Ising model on the square-hexagon-dodecagon lattice, with J₁, J₁′, J₂, J₃, J₅ and J₆

The infinite square-hexagon-dodecagon lattice has sites (1,−4), (3,−4), (4,−3), (4,−1), (−4,1), (3,1), (4,2), (−4,3), (1,3), (−3,4), (−1,4), (2,4), repeated with periods (5,5) and (−5,10), with metric R² = x² + xy + y². Each site has a spin σ = ±1, and H = Σ J σᵢσⱼ, counting each pair once, with couplings labelled by symmetry class.

class | R² | example | pairs per site
1 | 3 | (3,1) to (4,2) | 1/2
1′ | 3 | (4,−1) to (3,1) | 1/2
2 | 4 | (3,1) to (1,3) | 1/2
3 | 7 | (4,2) to (1,3) | 1/2
5 | 12 | (7,−1) to (3,1) | 1/2
6 | 13 | (4,−1) to (1,3) | 1

Bound the ground-state energy per site, E₀, for (J₁, J₁′, J₂, J₃, J₅, J₆) = (−10, 6, 4, −3, 2, 1), (3, −2, −2, −1, 2, −2), (3, 2, −1, 1, −3, 1) and (20, −12, 2, 2, 5, −2).

With spatial averages C = ⟨σᵢσⱼ⟩, the energy per site is E = (1/2)J₁C₁ + (1/2)J₁′C₁′ + (1/2)J₂C₂ + (1/2)J₃C₃ + (1/2)J₅C₅ + J₆C₆. An inequality that holds in every state of a small cluster can be averaged over all the cluster's symmetry images. That makes it a linear constraint on these moments in any configuration, periodic or not. Below, a, b, c, … are the values on a cluster's sites, in order, and brackets give the classes of their pairs. Each step adds a constraint that the last optimum violates, and minimizes E again. The steps were picked from a wider search, with the final certificate known.

For (−10, 6, 4, −3, 2, 1), E = −5C₁ + 3C₁′ + 2C₂ − (3/2)C₃ + C₅ + C₆. Term by term, E ≥ −27/2 at the moments (C₁, C₁′, C₂, C₃, C₅, C₆) = (1, −1, −1, 1, −1, −1).
On the right triangle a (3,1), b (4,2), c (1,3) [ab in class 1; ac in 2; bc in 3], ⟨(a−b+c)²⟩ = 3 − 2C₁ + 2C₂ − 2C₃ ≥ 1, as the sum is odd, so L₁ = 1 − C₁ + C₂ − C₃ ≥ 0. It was −2 at the last optimum; now linear programming gives E ≥ −21/2 at (1, −1, −1, −1, −1, −1).
On the triangle a (4,−1), b (3,1), c (1,3) [ab in 1′; bc in 2; ac in 6], (a+b+c)² ≥ 1 gives L₂ = 1 + C₁′ + C₂ + C₆ ≥ 0. It was −2; now E ≥ −19/2 at (1, −1, 1, 1, −1, −1).
On a (3,1), b (4,2), c (6,1), d (4,−1) [ab in 1; bc, da in 1′; cd in 5], one of a = b, b ≠ c, c ≠ d, d ≠ a must fail. Their failure rates obey (1 − C₁)/2 + 2(1 + C₁′)/2 + (1 + C₅)/2 ≥ 1, or L₃ = 2 − C₁ + 2C₁′ + C₅ ≥ 0. It was −2; now E ≥ −15/2 at (1, −1, 1, 1, 1, −1).
On a (3,1), b (4,2), c (6,−2), d (4,−1) [ab, cd in 1; da in 1′; bc in 5], one of a = b, b = c, c = d, d ≠ a must fail. Their failure rates obey 2(1 − C₁)/2 + (1 − C₅)/2 + (1 + C₁′)/2 ≥ 1, or L₄ = 2 − 2C₁ + C₁′ − C₅ ≥ 0. It was −2; now E ≥ −43/6 at (1, −1/3, 1/3, 1/3, −1/3, −1).
On a (2,4), b (1,3), c (4,−1), d (6,1) [ab in 1; cd in 5; bc, da in 6], one of a = b, b ≠ c, c ≠ d, d ≠ a must fail. Their failure rates obey (1 − C₁)/2 + 2(1 + C₆)/2 + (1 + C₅)/2 ≥ 1, or L₅ = 2 − C₁ + C₅ + 2C₆ ≥ 0. It was −4/3; now E ≥ −41/6 at (1, −1/3, −1/3, −1/3, −1/3, −1/3).
The certificate is E + 41/6 = (3/2)L₁ + (1/2)L₂ + (13/12)L₃ + (1/3)L₄ + (1/4)L₅ + (3/2)(1 − C₁), in which no term is negative. From above, a search of periodic cells suggests σ = −1 only where x − y ≡ 2, 7, 10, 20, 23, 28 mod 30 (24-site cell). Per cell 0 of 12, 8 of 12, 8 of 12, 8 of 12, 8 of 12 and 16 of 24 pairs are antiparallel, which matches the optimum, so E₀ = −41/6.
Relative to the ordering energy (a uniformly random configuration’s energy minus this one’s), 41/6, the gap went 98%, 54%, 39%, 9.8%, 4.9%, 0, and dropping one constraint reopens it to 39% (L₁), 4.9% (L₂), 32% (L₃), 9.8% (L₄) or 4.9% (L₅). For general couplings the multipliers are −J₃/2 on L₁, (J₂ + J₃)/2 on L₂, (2J₁′ − J₂ − J₃ + 2J₅ − 2J₆)/12 on L₃, (J₁′ − 2J₂ − 2J₃ − 2J₅ + 2J₆)/6 on L₄, (2J₆ − J₂ − J₃)/4 on L₅ and (2J₂ + 3J₃ + J₅ − J₁ − J₁′ − 2J₆)/2 on (1 − C₁). Varying J₅ alone, the proof holds for −1 ≤ J₅ ≤ 3.

For (3, −2, −2, −1, 2, −2), E = (3/2)C₁ − C₁′ − C₂ − (1/2)C₃ + C₅ − 2C₆. With L₁ to L₅, E ≥ −7 at (−1, 1, 1, 1, −1, 1).
On the sites of L₁, (a+b−c)² ≥ 1 gives L₆ = 1 + C₁ − C₂ − C₃ ≥ 0. It was −2; now E ≥ −6 at (−1, 1, 1, −1, −1, 1).
On a (1,3), b (4,−1), c (6,−2), d (4,2) [bc in 1; da in 3; cd in 5; ab in 6], one of a = b, b ≠ c, c ≠ d, d ≠ a must fail. Their failure rates obey (1 − C₆)/2 + (1 + C₁)/2 + (1 + C₅)/2 + (1 + C₃)/2 ≥ 1, or L₇ = 2 + C₁ + C₃ + C₅ − C₆ ≥ 0. It was −2; now E ≥ −5 at (−1, 1, −1, 1, −1, 1).
On the sites of L₂, (b+c−a)² ≥ 1 gives L₈ = 1 − C₁′ + C₂ − C₆ ≥ 0. It was −2, but (0, 1, 1, 0, −1, 1) still reaches −5.
On the sites of L₅, one of a = b, b = c, c ≠ d, d = a must fail. Their failure rates obey (1 − C₁)/2 + 2(1 − C₆)/2 + (1 + C₅)/2 ≥ 1, or L₉ = 2 − C₁ + C₅ − 2C₆ ≥ 0. It was −1; now E ≥ −14/3 at (−1/3, 1, 1, −1/3, −1/3, 1).
The certificate is E + 14/3 = (7/6)L₆ + (2/3)L₇ + (1/6)L₈ + (1/3)L₉ + (5/6)(1 − C₁′) + (1/2)(1 − C₆). Take σ = −1 only where x − y ≡ 2, 5, 7, 23, 25, 28 mod 30 (24-site cell). Per cell 8 of 12, 0 of 12, 0 of 12, 8 of 12, 8 of 12 and 0 of 24 pairs are antiparallel, which matches the optimum, so E₀ = −14/3.
Relative to the ordering energy, 14/3, the gap went 50%, 29%, 7.1%, 7.1%, 0, and dropping one constraint reopens it to 50% (L₆), 29% (L₇), 7.1% (L₈) or 7.1% (L₉). The simpler choice of σ = −1 only where 4x − y ≡ 1, 2, 13, 14 mod 15 (12-site cell) has moments (−1, −1, −1, 1, −1, 1), so the certificate's nonzero term is 1 − C₁′ = 2, and it lies (5/6)·2 = 5/3 above the lower bound.

For (3, 2, −1, 1, −3, 1), E = (3/2)C₁ + C₁′ − (1/2)C₂ + (1/2)C₃ − (3/2)C₅ + C₆. With L₁ to L₉, E ≥ −6 at (−1, −1, 1, −1, 1, −1).
On a (4,2), b (6,−2), c (4,−1), d (3,1) [bc, da in 1; cd in 1′; ab in 5], one of a = b, b ≠ c, c ≠ d, d ≠ a must fail. Their failure rates obey (1 − C₅)/2 + 2(1 + C₁)/2 + (1 + C₁′)/2 ≥ 1, or L₁₀ = 2 + 2C₁ + C₁′ − C₅ ≥ 0. It was −2; now E ≥ −9/2 at (0, −1, 1, −1, 1, −1).
On the sites of L₁, (b+c−a)² ≥ 1 gives L₁₁ = 1 − C₁ − C₂ + C₃ ≥ 0. It was −1; now E ≥ −4 at (−1, 1, 1, −1, 1, −1).
On a (6,1), b (4,−1), c (1,3), d (2,4) [cd in 1; ab in 5; bc, da in 6], one of a = b, b ≠ c, c ≠ d, d ≠ a must fail. Their failure rates obey (1 − C₅)/2 + 2(1 + C₆)/2 + (1 + C₁)/2 ≥ 1, or L₁₂ = 2 + C₁ − C₅ + 2C₆ ≥ 0. It was −2; now E ≥ −7/2 at (0, −1, 1, 0, 1, −1/2).
On a (6,1), b (4,−1), c (3,1), d (4,2) [cd in 1; bc, da in 1′; ab in 5], one of a = b, b ≠ c, c ≠ d, d ≠ a must fail. Their failure rates obey (1 − C₅)/2 + 2(1 + C₁′)/2 + (1 + C₁)/2 ≥ 1, or L₁₃ = 2 + C₁ + 2C₁′ − C₅ ≥ 0. It was −1; now E ≥ −10/3 at (−1/3, −1/3, 1, −1/3, 1, −1/3).
The certificate is E + 10/3 = (2/3)L₁₀ + (1/2)L₁₁ + (1/2)L₁₂ + (1/6)L₁₃ + (1/6)(1 − C₅). Take σ = −1 only where x + y ≡ 0 mod 2 (24-site cell). Per cell 8 of 12, 8 of 12, 0 of 12, 8 of 12, 0 of 12 and 16 of 24 pairs are antiparallel, which matches the optimum, so E₀ = −10/3.
Relative to the ordering energy, 10/3, the gap went 80%, 35%, 20%, 5.0%, 0, and dropping one constraint reopens it to 20% (L₁₀), 10% (L₁₁), 20% (L₁₂) or 5.0% (L₁₃). For general couplings the multipliers are (2J₁ − J₁′ + 2J₃ − 2J₆)/6 on L₁₀, J₃/2 on L₁₁, J₆/2 on L₁₂, (2J₁′ + J₆ − J₁ − J₃)/6 on L₁₃, (−J₂ − J₃)/2 on (1 − C₂) and (−J₁ − J₁′ − J₃ − 3J₅ − 2J₆)/6 on (1 − C₅). Varying J₁′ alone, the proof holds for 3/2 ≤ J₁′ ≤ 3. Above 3 the structure is beaten by σ = −1 only where x ≡ 1, 3 mod 5 (12-site cell), with moments (−1, −1, 1, −1, −1, −1).

For (20, −12, 2, 2, 5, −2), E = 10C₁ − 6C₁′ + C₂ + C₃ + (5/2)C₅ − 2C₆. With L₁ to L₁₃, E ≥ −37/2 at (−1, 1, −1, −1, −1, −1).
On a (3,1), b (4,−1), c (6,−2), d (4,2) [bc, da in 1; ab in 1′; cd in 5], one of a = b, b ≠ c, c ≠ d, d ≠ a must fail. Their failure rates obey (1 − C₁′)/2 + 2(1 + C₁)/2 + (1 + C₅)/2 ≥ 1, or L₁₄ = 2 + 2C₁ − C₁′ + C₅ ≥ 0. It was −2; now E ≥ −31/2 at (−1, 1, 1, −1, 1, 1).
On a (4,2), b (6,1), c (4,−1), d (1,3) [ab in 1′; da in 3; bc in 5; cd in 6], one of a = b, b = c, c = d, d ≠ a must fail. Their failure rates obey (1 − C₁′)/2 + (1 − C₅)/2 + (1 − C₆)/2 + (1 + C₃)/2 ≥ 1, or L₁₅ = 2 − C₁′ + C₃ − C₅ − C₆ ≥ 0. It was −2; now E ≥ −27/2 at (−1, 1, 0, 0, 1, 0).
On a (3,1), b (4,−1), c (6,1), d (4,2) [da in 1; ab, cd in 1′; bc in 5], one of a = b, b = c, c = d, d ≠ a must fail. Their failure rates obey 2(1 − C₁′)/2 + (1 − C₅)/2 + (1 + C₁)/2 ≥ 1, or L₁₆ = 2 + C₁ − 2C₁′ − C₅ ≥ 0. It was −2; now E ≥ −79/6 at (−1, 1/3, −1/3, −1, 1/3, 1/3).
On the sites of L₁, (a+b+c)² ≥ 1 gives L₁₇ = 1 + C₁ + C₂ + C₃ ≥ 0. It was −4/3, but (−1, 1/3, 1/3, −1/3, 1/3, 1) still reaches −79/6.
On the sites of L₁₂, one of a = b, b = c, c ≠ d, d = a must fail. Their failure rates obey (1 − C₅)/2 + 2(1 − C₆)/2 + (1 + C₁)/2 ≥ 1, or L₁₈ = 2 + C₁ − C₅ − 2C₆ ≥ 0. It was −4/3; now E ≥ −37/3 at (−2/3, 2/3, 1/3, −2/3, 0, 2/3).
On a (4,−1), b (3,1), c (6,1), d (4,2), e (1,3), f (2,4), add these lines, whose means follow the arrows:
  bd + ef → 2C₁
  −(ab + cd) → −2C₁′
  be + df → 2C₂
  bf + de → 2C₃
  −2ac → −2C₅
  −(ae + cf) → −2C₆
Over 2⁶ states the least sum is −4, so L₁₉ = 2 + C₁ − C₁′ + C₂ + C₃ − C₅ − C₆ ≥ 0. It was −1/3; now E ≥ −217/18 at (−5/9, 7/9, 5/9, −5/9, −1/9, 7/9).
The certificate is E + 217/18 = (1/6)L₈ + (38/9)L₁₄ + (1/6)L₁₅ + (11/36)L₁₆ + (5/12)L₁₈ + (5/6)L₁₉. Take σ = −1 only at (4,−6), (1,−4), (3,−4), (−1,−3), (4,−3), (−3,−1), (4,−1), (−4,1), (3,1), (8,1), (−4,3), (1,3), (−6,4), (−3,4), (−1,4), (8,6), (1,8), (6,8), with periods (15,0), (0,15) (36-site cell). Per cell 14 of 18, 2 of 18, 4 of 18, 14 of 18, 10 of 18 and 4 of 36 pairs are antiparallel, which matches the optimum, so E₀ = −217/18.
Relative to the ordering energy, 217/18, the gap went 53%, 29%, 12%, 9.2%, 9.2%, 2.3%, 0, and dropping one constraint reopens it to 0.92% (L₈), 53% (L₁₄), 2.0% (L₁₆), 2.3% (L₁₈) or 2.3% (L₁₉). Dropping just L₁₅ costs nothing. As C₁′ = 7/9 − (1/3)L₈ − (1/9)L₁₄ − (1/3)L₁₅ − (5/18)L₁₆ + (1/6)L₁₈ + (1/3)L₁₉, any configuration within ε of E₀ has 7/9 − 2ε ≤ C₁′ ≤ 7/9 + (2/5)ε.

The searches whose results were kept took 0.06 s, with candidate clusters and inequalities already listed.